Seven s and d bosons between the U(5) and O(6) limits: the lowest L = 2 level

In the interacting boson model of a nucleus, seven bosons occupy one s and five d states. With n_d the number of d bosons, d̃_m = (−1)^m d_(−m) and T_k = [d† × d̃] coupled to rank k,
H = 14 n_d − Q·Q, Q = d†s + s†d̃,
in units of the quadrupole strength. Bound E, the lowest energy with angular momentum L = 2.

After allowing for any numerical error, bounds are rounded outwards (lower ones down, upper ones up), and gaps come from the printed numbers. In the pair matrices, diagonal elements are rounded down, and the others away from zero.

Q is a generator of O(6), and Q·Q = σ(σ + 4) − τ(τ + 3) in the labels of O(6) and O(5). So at L = 2, H = f − σ(σ + 4), with f = 14 n_d + τ(τ + 3), and E is at least the sum of the parts' minima. This L allows τ = 1, 2, 4, 5, 7 with n_d = τ, τ + 2, …, and f is least at n_d = 1, τ = 1. With σ ≤ 7, E ≥ 18 − 77 ≥ −59.00. The two parts both conserve τ, and together are tridiagonal in n_d, since σ(σ + 4) = 7·11 − P†P with P = d̃·d̃ − s². At τ = 1 the diagonal is (−29, −5, 35, 91) and the off-diagonal −(√420, √432, √132), with no eigenvalue below −42.29. Next, τ = 2 has none below −28.38, τ = 4 none below 9.94 and τ = 5 none below 33.94, nor does the remaining τ. So E ≥ −42.29, which is sharp up to rounding, as these matrices are all of H.

H is also a sum over 21 pairs, once one-body terms are shared among 6 partners. On the pair states (s², d²) of spin 0, (sd, d²) of spin 2 and d² of spin 4, the pair Hamiltonian, rounded so that its lowest eigenvalues can only fall, is [−1.6667, −4.4722; −4.4722, 4.3333], [−0.6667, 0; 0, 4.3333] and 4.3333, with lowest eigenvalues ≥ −4.052, −0.6667 and 4.3333. So E ≥ 21·(−4.052) ≥ −85.10. Fixing ⟨L·L⟩ = 6 gives −59.13. That optimum is no state, since its unrounded moments give ⟨|d†s − s†d̃|²⟩ ≈ −17 and ⟨T₃·T₃⟩ ≈ −2.2.

Squares of one-body operators can't be negative, so they can be subtracted from H first, as can any multiple of L·L − 6, which vanishes in this sector. The best choice, rounded, is O₁†·O₁ + 0.66 (L·L − 6), with O₁ = −0.4 d†s + 0.9 s†d̃. The pair matrices become [−1.7448, −2.8622; −2.8622, 10.8519], [−2.3765, 0; 0, 6.8919] and −2.3481, with lowest eigenvalues ≥ −2.3647, −2.3765 and −2.3481. So E ≥ 21·(−2.3765) ≥ −49.91. Unrounded, the bound is −49.70. Reoptimized, it falls to −52.62 without the squares of rank 2, while any other one kind can be left out to these digits.

The lowest L = 2 states of the three symmetry limits, and diagonalization (64 states), give upper bounds. The relaxations' moments are uncertified.
source | bound on E | ⟨n_d⟩ | ⟨n_d²⟩ | ⟨Q·Q⟩
U(5) vibrator | ≤ −28.99 | 1.00 | 1.00 | 43.00
O(6) γ-soft rotor | ≤ −32.74 | 2.87 | 10.11 | 73.00
SU(3) rotor | ≤ 0.66 | 4.38 | 20.94 | 60.73
diagonalization | ≤ −42.28 | 1.67 | 3.84 | 65.60
with squares (40 ms) | ≥ −49.70 | 1.32 | 4.36 | 68.13
pairs and L·L (20 ms) | ≥ −59.13 | 1.26 | 8.82 | 76.76
So −42.29 ≤ E ≤ −42.28, with the lower bound from the tridiagonal matrices. Relative to the quadrupole energy 65.60, the gaps are 25% for the separate Casimirs, 26% for pairs with ⟨L·L⟩ fixed and 11% with squares. Those last two fix only the mean of L·L, and mixing 1/35 of the true L = 14 level into the L = 0 one meets that at the energy (1/35)·91.00 + (34/35)·(−52.27) ≈ −48.18, which no positivity condition could exclude.

Two lower bounds and the upper bound, for even L up to 8:
L | tridiagonal | with squares | E ≤
0 | −52.28 | −52.50 | −52.27
2 | −42.29 | −49.70 | −42.28
4 | −28.38 | −40.43 | −28.37
6 | −10.89 | −25.87 | −10.88
8 | 9.94 | −5.98 | 9.95
E(2) − E(0) lies between 9.98 and 10.00, and the ratio [E(4) − E(0)]/[E(2) − E(0)] between 2.39 and 2.40, which excludes a harmonic vibrator's 2 and a rigid rotor's 10/3.